A lower bound from overlapping impurity models for a 12-site piece of the triangular lattice in the Hubbard model

The sites, with one orbital each, lie on a triangular grid:

 1   2       3
   4   5   6   7
         8   9  10
          11  12

The 21 nearest-neighbour bonds are 1–2, 4–5–6–7, 8–9–10, 11–12, 1–4, 2–4, 2–5, 3–6, 3–7, 5–8, 6–8, 6–9, 7–9, 7–10, 8–11, 9–11, 9–12 and 10–12. The Hamiltonian is H = −t Σ hᵢⱼ + U Σ nᵢ↑nᵢ↓, where hᵢⱼ = Σσ (c†ᵢσ cⱼσ + h.c.) hops along a bond. Here t = 1 and U = 1, so energies are in units of t.

We bound E₀, the lowest energy of this finite lattice model with 10 electrons, by writing H as small impurity models plus free electrons.

Bounds are rounded outwards (lower ones down, upper ones up). Gaps and their percentages come from the printed numbers.

The one-electron levels are −3.963, −2.626, −1.633, −1.258, 0, 0.423, 1 (twice), 1.234, 1.650, 2 and 2.174, so 10 free electrons close a shell below a gap of 0.423. The best determinant found gives −16.801 and a Lanczos vector of spin 0 over 627,264 determinants gives E₀ ≤ −16.952. The difference, 0.151, serves as the correlation energy.

Let P be the spin-summed density matrix of free electrons at a temperature τ. For τ = 0.1, the best of seven tried for single sites, the chemical potential is 0.21 and the occupations, each rounded from its full value, are over 1.99 (×4), 1.78, 0.21 and under 0.01 (×6). In P, site i is tied to just one other orbital, its bath fᵢ ∝ Σ Pᵢⱼcⱼ over j ≠ i. Since n↑n↓ = 0.5(n − 1)² + 0.5(n − 1), we take from H, for each site, the two-orbital piece 0.5(nᵢ − 1)² − vΣσ(c†ᵢσfᵢσ + h.c.) + a(nᵢ − 1) + b(Σσ f†ᵢσfᵢσ − 1), with fᵢ normalized. What remains has no interaction, and the lowest energies of all the parts add up to a lower bound, although the fᵢ overlap. A piece's lowest energy is taken over all electron numbers. Below, fᵢ is row i of 100P, rounded and without its smallest entries, for the first of the equivalent sites; v, a and b are tuned; and the slack is the piece's mean in the symmetry-averaged trial state less its bound.

sites | fᵢ ∝ | v | a | b | energy ≥ | slack
1 | 55c₂ + 55c₄ + 26c₃ + 25c₁₁ − 20c₅ − 19c₈ − 15c₁₀ − 14c₆ + 7c₁₂ + 6c₇ | 0.13 | 0.17 | 0.05 | −0.1144 | 0.064
2, 4 | 64c₄ + 55c₁ + 38c₅ + 7c₁₀ − 6c₁₁ − 5c₈ − 5c₉ + 5c₁₂ − 4c₃ − 3c₆ | 0.56 | 0.33 | −0.29 | −1.0045 | 0.011
3 | 57c₇ + 50c₆ − 27c₅ + 26c₁ − 25c₁₀ − 20c₁₂ − 11c₈ − 4c₂ − 4c₄ | 0.14 | 0.13 | 0.07 | −0.1264 | 0.061
5 | 48c₈ + 40c₆ + 38c₂ + 38c₄ − 27c₃ − 24c₁₁ − 20c₁ − 16c₁₂ − 9c₇ + 7c₁₀ | 0.25 | 0.25 | 0.2 | −0.3114 | 0.046
6 | 50c₃ + 45c₈ + 44c₇ + 40c₅ − 24c₁₂ + 23c₉ − 14c₁ − 8c₁₀ − 3c₂ − 3c₄ − 3c₁₁ | 0.57 | −0.03 | −0.45 | −0.9659 | 0.016
7 | 57c₃ + 47c₁₀ + 44c₆ + 30c₉ − 26c₁₁ − 18c₈ − 9c₅ + 6c₁ + 3c₁₂ | 0.83 | −0.24 | −0.63 | −1.4622 | 0.015
8 | 49c₁₁ + 48c₅ + 45c₆ + 33c₉ − 29c₁₀ − 19c₁ − 18c₇ − 11c₃ − 5c₂ − 5c₄ | 0.42 | −0.22 | −0.45 | −0.6433 | 0.022
9 | 45c₁₂ + 43c₁₁ + 42c₁₀ + 33c₈ + 30c₇ + 23c₆ − 5c₂ − 5c₄ | 0.56 | −0.16 | −0.77 | −1.0035 | 0.030
10 | 50c₁₂ + 47c₇ + 42c₉ − 29c₈ − 27c₁₁ − 25c₃ − 15c₁ − 8c₆ + 7c₂ + 7c₄ + 7c₅ | 0.42 | 0.4 | 0.38 | −0.6266 | 0.023
11 | 49c₈ + 48c₁₂ + 43c₉ − 27c₁₀ − 26c₇ + 25c₁ − 24c₅ − 6c₂ − 6c₄ − 3c₆ | 0.25 | 0.25 | 0.2 | −0.3114 | 0.043
12 | 50c₁₀ + 48c₁₁ + 45c₉ − 24c₆ − 20c₃ − 16c₅ + 7c₁ + 5c₂ + 5c₄ + 3c₇ | 0.38 | −0.08 | −0.46 | −0.6014 | 0.031

The 12 pieces add up to at least −8.1755. H's one-body matrix less theirs has eigenvalues e = −2.043, −1.238, −0.235, 0.027, 0.030, 0.035, 0.039, 0.344, 0.404, 0.948, 1.329 and 1.669, and the remainder is Σ e(n − 1) over those orbitals, plus (U/2)(10 − 12) = −1. With 10 electrons Σ e(n − 1) is at least −8.228, so E₀ ≥ −1 − 8.228 − 8.1755 = −17.4035. The 12 pieces' slacks add up to 0.373, which is 83% of the 0.4515 between this and the upper bound. The pieces take so much hopping that the gap at the Fermi level shrinks from 0.423 to almost nothing in the remainder.

With P unrounded, τ sets how far the baths reach. A piece can also be a bond with its baths (orthogonalized to it and each other), any one-body terms and tuned shares of U. Each bound is found and verified in about 0.2 s for sites and 3.1 s for bonds, and gaps are shares of the correlation energy.

τ | neighbours' share of Σ Pᵢⱼ², i ≠ j | E₀ ≥ from 12 sites | gap | E₀ ≥ from 21 bonds | gap
0.1 | 83% | −17.384 | 286% | −17.123 | 113%
0.2 | 88% | −17.500 | 363% | −17.184 | 154%
0.3 | 90% | −17.503 | 365% | −17.201 | 165%
0.5 | 93% | −17.491 | 357% | −17.216 | 175%
0.7 | 96% | −17.533 | 385% | −17.245 | 194%
1 | 98% | −17.602 | 430% | −17.283 | 219%
2 | 99.8% | −17.715 | 505% | −17.352 | 265%

Without baths, the bounds and gaps are −18.946 (1321%) for sites, −18.541 (1052%) for bonds and −17.939 (654%) for triples. At best, −17.123 ≤ E₀ ≤ −16.952. At other U, the best of those temperatures give:

U | best determinant | E₀ ≤ | τ | E₀ ≥ from sites | gap | τ | E₀ ≥ from bonds | gap
0.5 | −17.8780 | −17.9157 | 0.1 | −18.0624 | 389% | 0.1 | −17.9735 | 153%
2 | −14.731 | −15.262 | 0.5 | −16.455 | 225% | 0.1 | −15.807 | 103%
4 | −11.245 | −12.758 | 0.7 | −15.190 | 161% | 1 | −14.088 | 88%
8 | −7.884 | −10.124 | 1 | −13.945 | 171% | 2 | −12.073 | 87%